Temple–Kato bounds from the top down for a linear rotor in an axial field

(a) A linear rotor has H = L² + V with V = −(1/4) cos θ, in units of its rotational constant. E₀ < E₁ < … are its levels among functions of θ alone. Starting from a crude lower bound on E₂, enclose E₁ and then E₀.
(b) As in (a), with V = −cos θ.
(c) As in (a), with V = −2 cos θ.

Bounds are rounded outwards (lower ones down, upper ones up), and energy variances are rounded up. Gaps and percentages come from the rounded numbers as printed.

(a) Here ∇²ψ = ψ″ + ψ′ cot θ, with weight sin θ. With c = cos θ ∈ [−1, 1], V = −c/4.

Without V, level n is n(n + 1). Since
  V + 1/4 = 1/4 − c/4 = (1/4)(1 − c) ≥ 0
min–max gives E₂ ≥ 6 − 1/4 = 23/4.

Write η for a state's mean energy and σ² for its variance. For χ = −1/16 + c + c²/16, (H − 2)χ = c/64 − c³/64. Averaging over the normalized measure, ⟨cⁿ⁺²⟩/⟨cⁿ⟩ = (n + 1)/(n + 3) and odd moments vanish, so ⟨c²⟩ = 1/3, ⟨c⁴⟩ = 1/5 and ⟨c⁶⟩ = 1/7. Then
  ‖χ‖² = ⟨c⁴/256 + c³/8 + 127c²/128 − c/8 + 1/256⟩ = 1/1280 + 127/384 + 1/256 = 161/480
  (χ, (H − 2)χ) = ⟨−c⁵/1024 − c⁴/64 + c³/512 + c²/64 − c/1024⟩ = −1/320 + 1/192 = 1/480
  ‖(H − 2)χ‖² = ⟨c⁶/4096 − c⁴/2048 + c²/4096⟩ = 1/28672 − 1/10240 + 1/12288 = 1/53760
so η₁ = 2 + (1/480)/(161/480) = 323/161 and σ₁² = (1/53760)/(161/480) − (1/161)² = 1/59248. As (H − E₁)(H − 23/4) ≥ 0, E₁ ≥ 323/161 − (1/59248)/(23/4 − 323/161) > 2.0062066.

Now E₁ ≥ 2 serves in Temple's inequality for the lowest level. For ψ = 1 + c/8, Hψ = −c²/32. With the same moments,
  ‖ψ‖² = ⟨c²/64 + c/4 + 1⟩ = 1/192 + 1 = 193/192
  (ψ, Hψ) = ⟨−c³/256 − c²/32⟩ = −1/96
  ‖Hψ‖² = ⟨c⁴/1024⟩ = 1/5120
so η = (−1/96)/(193/192) = −2/193 and σ² = (1/5120)/(193/192) − (2/193)² < 0.000087. Thus E₀ ≥ −2/193 − 0.000087/(2 + 2/193) > −0.0104060.

Since E₀ ≤ −2/193, also (H + 2/193)(H − E₁) ≥ 0, and χ gives Kato's E₁ ≤ 323/161 + (1/59248)/(323/161 + 2/193) < 2.0062196.

So −0.0104060 ≤ E₀ ≤ −0.0103626, a gap of 0.018% of the zero-point energy (0.240). Numerically (uncertified) E₀ ≈ −0.01037721. On the same scale the lower bound misses it by 0.012%, and the upper by 0.0061%. The interval 2.0062066 ≤ E₁ ≤ 2.0062196, around the numerical 2.00620960, is 0.00064% of the numerical spacing.

(b) With c = cos θ ∈ [−1, 1], V = −c.

Without V, level n is n(n + 1). Since
  V + 1 = 1 − c ≥ 0
min–max gives E₂ ≥ 6 − 1 = 5.

For χ = −1/4 + c + c²/4, (H − 2)χ = c/4 − c³/4. Averaging over the normalized measure, ⟨cⁿ⁺²⟩/⟨cⁿ⟩ = (n + 1)/(n + 3) and odd moments vanish, so ⟨c²⟩ = 1/3, ⟨c⁴⟩ = 1/5 and ⟨c⁶⟩ = 1/7. Then
  ‖χ‖² = ⟨c⁴/16 + c³/2 + 7c²/8 − c/2 + 1/16⟩ = 1/80 + 7/24 + 1/16 = 11/30
  (χ, (H − 2)χ) = ⟨−c⁵/16 − c⁴/4 + c³/8 + c²/4 − c/16⟩ = −1/20 + 1/12 = 1/30
  ‖(H − 2)χ‖² = ⟨c⁶/16 − c⁴/8 + c²/16⟩ = 1/112 − 1/40 + 1/48 = 1/210
so η₁ = 2 + (1/30)/(11/30) = 23/11 and σ₁² = (1/210)/(11/30) − (1/11)² = 4/847. As (H − E₁)(H − 5) ≥ 0, E₁ ≥ 23/11 − (4/847)/(5 − 23/11) = 117/56 > 2.089285.

Now E₁ ≥ 2 serves in Temple's inequality for the lowest level. For ψ = 1 + c/2 + c²/12, Hψ = −c³/12 − 1/6. With the same moments,
  ‖ψ‖² = ⟨c⁴/144 + c³/12 + 5c²/12 + c + 1⟩ = 1/720 + 5/36 + 1 = 821/720
  (ψ, Hψ) = ⟨−c⁵/144 − c⁴/24 − c³/12 − c²/72 − c/12 − 1/6⟩ = −1/120 − 1/216 − 1/6 = −97/540
  ‖Hψ‖² = ⟨c⁶/144 + c³/36 + 1/36⟩ = 1/1008 + 1/36 = 29/1008
so η = (−97/540)/(821/720) = −388/2463 and σ² = (29/1008)/(821/720) − (388/2463)² < 0.000415. Thus E₀ ≥ −388/2463 − 0.000415/(2 + 388/2463) > −0.157724.

Since E₀ ≤ −388/2463, also (H + 388/2463)(H − E₁) ≥ 0, and χ gives Kato's E₁ ≤ 23/11 + (4/847)/(23/11 + 388/2463) < 2.093010.

So −0.157724 ≤ E₀ ≤ −0.157531, a gap of 0.023% of the zero-point energy (0.842). Numerically (uncertified) E₀ ≈ −0.1576635. On the same scale the lower bound misses it by 0.0072%, and the upper by 0.016%. The interval 2.089285 ≤ E₁ ≤ 2.093010, around the numerical 2.0907606, is 0.17% of the numerical spacing.

(c) With c = cos θ ∈ [−1, 1], V = −2c.

Without V, level n is n(n + 1). Since
  V + 2 = 2 − 2c = 2(1 − c) ≥ 0
min–max gives E₂ ≥ 6 − 2 = 4.

For χ = −1/2 + c + c²/2, (H − 2)χ = c − c³. Averaging over the normalized measure, ⟨cⁿ⁺²⟩/⟨cⁿ⟩ = (n + 1)/(n + 3) and odd moments vanish, so ⟨c²⟩ = 1/3, ⟨c⁴⟩ = 1/5 and ⟨c⁶⟩ = 1/7. Then
  ‖χ‖² = ⟨c⁴/4 + c³ + c²/2 − c + 1/4⟩ = 1/20 + 1/6 + 1/4 = 7/15
  (χ, (H − 2)χ) = ⟨−c⁵/2 − c⁴ + c³ + c² − c/2⟩ = −1/5 + 1/3 = 2/15
  ‖(H − 2)χ‖² = ⟨c⁶ − 2c⁴ + c²⟩ = 1/7 − 2/5 + 1/3 = 8/105
so η₁ = 2 + (2/15)/(7/15) = 16/7 and σ₁² = (8/105)/(7/15) − (2/7)² = 4/49. As (H − E₁)(H − 4) ≥ 0, E₁ ≥ 16/7 − (4/49)/(4 − 16/7) = 47/21 > 2.23809.

Now E₁ ≥ 11/5 serves in Temple's inequality for the lowest level. For ψ = 1 + 9c/10 + 3c²/10, (H + 1)ψ = −3c³/5 + 3c²/10 + 7c/10 + 2/5. With the same moments,
  ‖ψ‖² = ⟨9c⁴/100 + 27c³/50 + 141c²/100 + 9c/5 + 1⟩ = 9/500 + 47/100 + 1 = 186/125
  (ψ, (H + 1)ψ) = ⟨−9c⁵/50 − 9c⁴/20 − 3c³/25 + 21c²/20 + 53c/50 + 2/5⟩ = −9/100 + 7/20 + 2/5 = 33/50
  ‖(H + 1)ψ‖² = ⟨9c⁶/25 − 9c⁵/25 − 3c⁴/4 − 3c³/50 + 73c²/100 + 14c/25 + 4/25⟩ = 9/175 − 3/20 + 73/300 + 4/25 = 32/105
so η = −1 + (33/50)/(186/125) = −69/124 and σ² = (32/105)/(186/125) − (55/124)² < 0.00808. Thus E₀ ≥ −69/124 − 0.00808/(11/5 + 69/124) > −0.55939.

Since E₀ ≤ −69/124, also (H + 69/124)(H − E₁) ≥ 0, and χ gives Kato's E₁ ≤ 16/7 + (4/49)/(16/7 + 69/124) = 39968/17269 < 2.31444.

So −0.55939 ≤ E₀ ≤ −0.55645, a gap of 0.20% of the zero-point energy (1.44). Numerically (uncertified) E₀ ≈ −0.557285. On the same scale the lower bound misses it by 0.15%, and the upper by 0.058%. The interval 2.23809 ≤ E₁ ≤ 2.31444, around the numerical 2.287180, is 2.7% of the numerical spacing. Note that η₁ ≈ 2.285714 lies below E₁, so it is no upper bound.